Spectral gap of a quantum graph with ten vertices and 18 wires

The wires are AB, AD, BE, BJ, CE, CJ, DF, DJ, EG, EI, FH, FI, GJ, IJ of length 1; AC, BC, BH, GH of length 2. The Hamiltonian is −d²/dx², with ψ continuous and outgoing slopes that add up to zero at each vertex, so λ₁ = 0. Bound the gap λ₂. How far does it rise when two vertices are merged?

Bounds are rounded outwards (lower ones down, upper ones up). Percentages and ratios come from the printed bounds.

No single cut disconnects the graph, so rearrangement compares it with a ring of the same length 22: λ₂ ≥ π²/121 ≥ 0.0815.

From above, take ψ linear on each wire, with A = −6, B = −3, C = −7, D = 0, E = −2, F = 7, G = 4, H = 12, I = 2, J = −1.

wire | ℓ | ∫ψ′² | ∫ψ | ∫ψ²
AB | 1 | 9 | −9/2 | 21
AC | 2 | 1/2 | −13 | 254/3
AD | 1 | 36 | −3 | 12
BC | 2 | 8 | −10 | 158/3
BE | 1 | 1 | −5/2 | 19/3
BH | 2 | 225/2 | 9 | 78
BJ | 1 | 4 | −2 | 13/3
CE | 1 | 25 | −9/2 | 67/3
CJ | 1 | 36 | −4 | 19
DF | 1 | 49 | 7/2 | 49/3
DJ | 1 | 1 | −1/2 | 1/3
EG | 1 | 36 | 1 | 4
EI | 1 | 16 | 0 | 4/3
FH | 1 | 25 | 19/2 | 277/3
FI | 1 | 25 | 9/2 | 67/3
GH | 2 | 32 | 16 | 416/3
GJ | 1 | 25 | 3/2 | 13/3
IJ | 1 | 9 | 1/2 | 1
all | 22 | 450 | 3/2 | 581

With its mean removed, λ₂ ≤ 450/(581 − (3/2)²/22) = 39600/51119 ≤ 0.7747.

On all such functions, ∫ψ′² − 0.75∫ψ² has the diagonal (1.5, 2.25, 1.5, 2.25, 3, 2.25, 1.5, 0.75, 2.25, 3.75) and the off-diagonals −1.125 for ℓ = 1 and −0.75 for ℓ = 2. Of its pivots 1.50, 1.41, −0.10, 19.1, 6.38, 1.74, 1.25, 0.230, 1.39, 2.99, one is negative, so these functions' gap exceeds 0.75. The rest of a general ψ vanishes at the vertices, adds its energy without a cross term, and costs at least π²/4. By Cauchy–Schwarz, 1/λ₂ ≤ 1/0.75 + 4/π², so λ₂ ≥ 0.5751. Dividing the wires into equal elements, the same two arguments give:

length | nodes | lower | upper | width/upper | time
1 | 14 | 0.645 | 0.691 | 6.7% | 2 ms
1/2 | 36 | 0.651 | 0.663 | 1.8% | 2 ms
1/4 | 80 | 0.6534 | 0.6562 | 0.43% | 4 ms
1/8 | 168 | 0.65384 | 0.65453 | 0.11% | 20 ms

On a wire of length ℓ, a solution of energy k² is fixed by its end values, which allows an exact count. The number of levels below k² is Σ⌊kℓ/π⌋ plus the number of negative Gaussian pivots of the vertex matrix with diagonal Σ cot kℓ and off-diagonals −1/sin kℓ.

Here every kℓ is below π, so only the pivots count.

k | pivots, A to J | count
0.80868 | 1.86, 1.74, −0.467, 7.94, 7.33, 2.24, 1.56, 0.144, 1.29, 0.0013 | 1
0.80869 | 1.86, 1.74, −0.467, 7.94, 7.33, 2.24, 1.56, 0.143, 1.29, −0.0086 | 2

The count alone gives 0.653963 ≤ λ₂ ≤ 0.653980, and its lower bound is 8.0 times the first one.

Merging is one constraint, so the new gap lies between λ₂ and λ₃. The same count gives λ₃ ≤ 1.051, and is repeated for eight of the 45 pairs, starting where the trial ψ differs most.

merged | trial ψ at its vertices | new λ₂ ≥ | new λ₂ ≤ | change of midpoint
C with H | −7, 12 | 0.96628 | 0.96629 | +48%
H with J | 12, −1 | 0.83101 | 0.83102 | +27%
C with I | −7, 2 | 0.74018 | 0.74019 | +13%
C with D | −7, 0 | 0.68878 | 0.68879 | +5.3%
B with I | −3, 2 | 0.67548 | 0.67549 | +3.3%
B with C | −3, −7 | 0.68379 | 0.68380 | +4.6%
I with J | 2, −1 | 0.67046 | 0.67047 | +2.5%
B with E | −3, −2 | 0.65732 | 0.65733 | +0.51%

Among these, the largest rise is 48%, for C with H.